Order of two Bloch levels at X in a tetragonal lattice with space group P4cc

A particle in the infinite continuum has H = −∇² + V, with

V = C₁ + 0.6 C₂ + C₃
C₁ = cos x + cos y
C₂ = sin 2z
C₃ = sin 2x sin y cos z − sin x sin 2y cos z

The coordinates are the phases bᵢ·r of the cell's reciprocal basis, so ∇² = ∂x² + ∂y² + 1.5∂z², with energies in units of ħ²b₁²/2m. Reciprocal vectors G = (h, j, l) have integer entries, and |G|² = h² + j² + 1.5l².

At Bloch vector k = (1/2, 0, 0), sector A is even under (x, y, z) → (−x, y, z + π) and (x, −y, z + π). Sector B is even under (x, −y, z + π), and odd under (−x, −y, z). Bound their lowest levels, E_A and E_B, and Δ = E_B − E_A.

Bounds are rounded outwards (lower ones down, upper ones up), and each term in a sum's upper bound is rounded up. Percentages and bounds on Δ come from the printed numbers.

Term by term V ≥ −(1×2 + 0.6×1 + 1×2) = −4.6, and subdividing the cell proves V ≥ v = −2.61.

Sector A has symmetrized waves of kinetic energy 0.25, 1.25, 2.25, …, of which eight are needed.

function | kinetic energy t | mean square
f₁ = cos(x/2) | 0.25 | 1/2
f₂ = cos(x/2) cos y | 1.25 | 1/4
f₃ = cos(3x/2) | 2.25 | 1/2
f₄ = sin(3x/2) sin y cos z | 4.75 | 1/8
f₅ = sin(x/2) sin 2y cos z | 5.75 | 1/8
f₆ = cos(x/2) sin 2z | 6.25 | 1/4
f₇ = sin(3x/2) sin 2y cos z | 7.75 | 1/8
f₈ = sin(5x/2) sin y cos z | 8.75 | 1/8

C₁f₁ = (1/2) f₁ + f₂ + (1/2) f₃
C₂f₁ = f₆
C₃f₁ = (1/2) f₄ − (1/2) f₅ − (1/2) f₇ + (1/2) f₈
Vf₁ = 0.5 f₁ + f₂ + 0.5 f₃ + 0.5 f₄ − 0.5 f₅ + 0.6 f₆ − 0.5 f₇ + 0.5 f₈

So f₁ has energy θ = 0.25 + 0.5 = 0.75, and squared couplings (after normalization) w₂ = 1²/2 = 0.5, w₃ = 0.5² = 0.25, w₄ = 0.5²/4 = 0.0625, w₅ = 0.5²/4 = 0.0625, w₆ = 0.6²/2 = 0.18, w₇ = 0.5²/4 = 0.0625 and w₈ = 0.5²/4 = 0.0625. W = V − v is nonnegative with mean 3.11 in f₁, so Cauchy–Schwarz gives W ≥ |Wf₁⟩⟨Wf₁|/⟨f₁, Wf₁⟩ (Aronszajn). This rank-one term lifts the lowest level of −∇² + v from −2.36 to at least E, for any E between that and the next level, −1.36, at which Σ w/(t + v − E) ≤ 3.11²/(E + 2.36) − 3.11. At E = −1.44 the left side is 0.5/0.08 + 0.25/1.08 + 0.0625/3.58 + 0.0625/4.58 + 0.18/5.08 + 0.0625/6.58 + 0.0625/7.58 ≤ 6.250 + 0.232 + 0.018 + 0.014 + 0.036 + 0.010 + 0.009 = 6.569 and the right is at least 7.403, so E_A ≥ −1.44. V averages 0.5 in f₂, so f₁ + u f₂ has energy (0.75 + u + 0.875 u²)/(1 + 0.5 u²), and u = −0.73 gives E_A ≤ 0.39.

Sector B starts at t = 0.25, 1.25, 2.25, …, of which eight are needed.

function | t | mean square
g₁ = sin(x/2) | 0.25 | 1/2
g₂ = sin(x/2) cos y | 1.25 | 1/4
g₃ = sin(3x/2) | 2.25 | 1/2
g₄ = cos(3x/2) sin y cos z | 4.75 | 1/8
g₅ = cos(x/2) sin 2y cos z | 5.75 | 1/8
g₆ = sin(x/2) sin 2z | 6.25 | 1/4
g₇ = cos(3x/2) sin 2y cos z | 7.75 | 1/8
g₈ = cos(5x/2) sin y cos z | 8.75 | 1/8

C₁g₁ = −(1/2) g₁ + g₂ + (1/2) g₃
C₂g₁ = g₆
C₃g₁ = (1/2) g₄ − (1/2) g₅ + (1/2) g₇ − (1/2) g₈
Vg₁ = −0.5 g₁ + g₂ + 0.5 g₃ + 0.5 g₄ − 0.5 g₅ + 0.6 g₆ + 0.5 g₇ − 0.5 g₈

Here θ = 0.25 − 0.5 = −0.25, and w₂ = 1²/2 = 0.5, w₃ = 0.5² = 0.25, w₄ = 0.5²/4 = 0.0625, w₅ = 0.5²/4 = 0.0625, w₆ = 0.6²/2 = 0.18, w₇ = 0.5²/4 = 0.0625 and w₈ = 0.5²/4 = 0.0625. Now W has mean 2.11, and E = −1.53 lies between −2.36 and −1.36. The sum is 0.5/0.17 + 0.25/1.17 + 0.0625/3.67 + 0.0625/4.67 + 0.18/5.17 + 0.0625/6.67 + 0.0625/7.67 ≤ 2.942 + 0.214 + 0.018 + 0.014 + 0.035 + 0.010 + 0.009 = 3.242, against 2.11²/0.83 − 2.11 ≥ 3.253, so E_B ≥ −1.53. V averages −0.5 in g₂, so g₁ + u g₂ has energy (−0.25 + u + 0.375 u²)/(1 + 0.5 u²), and u = −0.73 gives E_B ≤ −0.61.

So far −1.92 ≤ Δ ≤ 0.83, which leaves the order open. Now let P project on a sector's n functions of least kinetic energy, listed above or not. Ritz's upper bound ignores the rest. Schur's lower bound keeps the couplings to them, but lowers V to −2.61 among them. Aronszajn's lowers W = V + 2.61 ≥ 0 to WP(PWP)⁻¹PW, and also bounds the second level, which Temple's inequality needs.

sector | n | Ritz (upper) | Schur | Aronszajn | Temple | (upper − best lower)/splitting | time
A | 1 | 0.75 | −1.61 | −1.44 | no bound | 241% | 4 ms
A | 3 | 0.29 | −0.15 | −0.04 | no bound | 36% | 4 ms
A | 7 | 0.23 | 0.08 | 0.09 | −0.19 | 15% | 5 ms
A | 18 | 0.160 | 0.131 | 0.132 | 0.043 | 3.1% | 6 ms
A | 40 | 0.1414 | 0.1394 | 0.1395 | 0.1265 | 0.21% | 10 ms
A | 89 | 0.139819 | 0.139779 | 0.139779 | 0.139212 | 0.0044% | 25 ms
A | 197 | 0.13978309 | 0.13978296 | 0.13978296 | 0.13977991 | 1.4×10⁻⁵% | 91 ms
B | 1 | −0.25 | −1.76 | −1.53 | no bound | 141% | 4 ms
B | 3 | −0.68 | −0.86 | −0.83 | −1.29 | 16% | 4 ms
B | 7 | −0.724 | −0.788 | −0.785 | −0.926 | 6.7% | 4 ms
B | 18 | −0.761 | −0.774 | −0.774 | −0.817 | 1.4% | 6 ms
B | 40 | −0.77002 | −0.77097 | −0.77094 | −0.77702 | 0.10% | 10 ms
B | 89 | −0.770777 | −0.770807 | −0.770806 | −0.771183 | 0.0032% | 24 ms
B | 197 | −0.77080404 | −0.77080409 | −0.77080409 | −0.77080490 | 5.5×10⁻⁶% | 0.1 s

Hence −0.91058718 ≤ Δ ≤ −0.91058700, and B is lower. Among all the levels at this k (uncertified), E_A is band 2 and E_B is band 1.

First-order perturbation theory gives Δ = −1. Second order gives 0.75 − 0.5/1 − 0.25/2 − 0.0625/4.5 − 0.0625/5.5 − 0.18/6 − 0.0625/7.5 − 0.0625/8.5 ≈ 0.054 for A, which is provably too low, by about 9.4% of |Δ|. For B it gives −0.25 − 0.5/1 − 0.25/2 − 0.0625/4.5 − 0.0625/5.5 − 0.18/6 − 0.0625/7.5 − 0.0625/8.5 ≈ −0.946, which is provably too low, by about 19% of |Δ|.

Against E_A ≈ 0.1398, at n = 7 the Ritz value, 0.2209, is 0.0811 too high and the Schur bound, 0.0830, is 0.0568 too low. The omitted part of the state has mean kinetic energy 6.2 and mean potential −0.4 (uncertified), where the bound assumes −2.61. Giving every omitted function the least of their kinetic energies, 4.75, makes the Schur bound −0.0082, which multiplies its error by 2.6. Using the floor −4.6 instead makes the Schur bound −0.2250, which multiplies its error by 6.4.